Ground-state energy of soft matter in 4 dimensions with the dome-shaped repulsion max(0, 1 − (r/2)²)²

Identical classical particles lie in 4 dimensions at mean density 1, with the pair energy v(r) = max(0, 1 − (r/2)²)². They may coincide. Bound e₀, the infimum of the energy per particle e over all periodic configurations, with any cell and any number of particles in it.

Bounds are rounded outwards (lower ones down, upper ones up) after allowing for numerical error, which can move even a round value. Unless stated otherwise, gaps come from the printed bounds.

Poisson summation gives, for any smooth and rapidly falling radial h,
e = [ĥ(0) − h(0)]/2 + ½ Σ n (v − h)(r) + ½ Σ m ĥ(k),
where n is the mean number of partners at distance r, m ≥ 0 is the Bragg intensity at |k| > 0 (1 for each reciprocal vector of a lattice), and transforms use exp(−2πik·x). The first term is Cohn and Kumar's bound if h ≤ v and ĥ ≥ 0. Numerically v̂(0) = 13.16, and v̂ dips to −0.21 at k = 0.70, so h = v isn't allowed. The D₄ crystal has its first Bragg shell at 1.189, and putting that at the dip would take (1.189/0.70)⁴ = 8.3 particles per site.

The best trial crystal from a wider scan, and four of its rivals, with each pair on a site costing v(0) = 1. Both v and e use the unrounded r, and e covers all shells, with the tail bounded.
crystal | per site | first three r (n) on other sites | v(r) | e, at most
D₄ | 7 | 1.934 (168), 2.736 (168), 3.35 (672) | 0.00417, 0, 0 | 3.351
D₄ | 8 | 2 (192), 2.828 (192), 3.464 (768) | 0, 0, 0 | 3.501
A₄ | 8 | 1.945 (160), 2.751 (240), 3.369 (480) | 0.00294, 0, 0 | 3.736
D₄ | 6 | 1.861 (144), 2.632 (144), 3.224 (576) | 0.0179, 0, 0 | 3.793
A₄ | 7 | 1.881 (140), 2.66 (210), 3.258 (420) | 0.0133, 0, 0 | 3.932
Thick alternating slabs of two crystals do better: D₄ with 8 per site (volume 0.92 per particle, e ≤ 3.6601) and D₄ with 7 per site (volume 1.03 per particle, e ≤ 3.2156). The lever rule gives them 3/11 and 8/11 of the particles, so e₀ ≤ 3.337.

A certificate of degree 3. With x = 0.4πr² and y = πk²/0.4, the transform takes x, x², x³ times e⁻ˣ to 2 − y, 6 − 6y + y², 24 − 36y + 12y² − y³ times 0.4^(−2) e⁻ʸ. So
h = (0.997 + 0.0824x + 0.173x² − 0.0467x³) e⁻ˣ has
ĥ = 0.4^(−2) (1.079 + 0.5608y − 0.3874y² + 0.0467y³) e⁻ʸ.
Interval arithmetic proves h ≤ v and ĥ ≥ 0. It's nearly tight at r = 0 (v = 1.000, h = 0.9970), r = 1.97 (v = 0.0008866, h = 0.0007367) and k = 0.77 (ĥ = 0.00033). With ĥ(0) = 6.7438 it gives e₀ ≥ 2.87.

Higher degrees, verified in the same way, with the best of five widths. Gaps are relative to the correlation energy, 3.243, by which the upper bound undercuts the 6.58 of uncorrelated particles. The shells (uncertified) are the first with a weight over 0.001 in the relaxed optimum, the cheapest n, m ≥ 0 that obey Poisson's formula to that degree. No configuration need have them.
degree | x/πr² | r (n) | k (m) | lower bound | gap | seconds (for that width)
3 | 0.4 | 0 (5.58), 1.966 (200) | 0.766 (30.5) | 2.902 | 13% | 0.05
7 | 0.4 | 0 (5.96), 1.96 (187), 3.153 (719) | 0.743 (26.9), 1.195 (102) | 3.125 | 6.5% | 0.07
15 | 0.4 | 0 (6), 1.958 (185), 3.08 (542) | 0.74 (26.5), 1.164 (77.3) | 3.157 | 5.6% | 0.09
27 | 0.4 | 0 (6.01), 1.958 (185), 3.076 (531) | 0.74 (26.4), 1.162 (75.8) | 3.158 | 5.5% | 0.2
41 | 0.8 | 0 (6.01), 1.958 (185), 3.075 (531) | 0.74 (26.4), 1.162 (75.7) | 3.158 | 5.5% | 0.2
So 3.158 ≤ e₀ ≤ 3.337.

The gap, from unrounded values, shell by shell in the best trial state (within a slab, m is multiplied by its density):
crystal, per site | shell | n or m | share of gap
D₄, 8 | r = 0 | 7 | under 0.1%
D₄, 8 | r = 1.959 | 192 | under 0.1%
D₄, 8 | k = 0.722 | 26.1 | 3.1%
D₄, 8 | k = 1.021 | 26.1 | 10.8%
D₄, 7 | r = 0 | 6 | under 0.1%
D₄, 7 | r = 1.949 | 168 | 2.3%
D₄, 7 | k = 0.726 | 23.3 | 4.5%
D₄, 7 | k = 1.026 | 23.3 | 23.5%
The density difference between the slabs, which is intensity near k = 0, supplies 5.2%. Farther shells supply 50.6%.

The last h also proves e₀ ≥ 3.658ρ − 0.5 at every density ρ. If no two particles are closer than r₀, h ≤ v is only needed beyond it, and degree 41 gives e ≥ 3.175 for r₀ = 0.1, e ≥ 3.240 for r₀ = 0.2 and e ≥ 3.534 for r₀ = 0.3. So no configuration that keeps all particles 0.3 apart can reach e₀.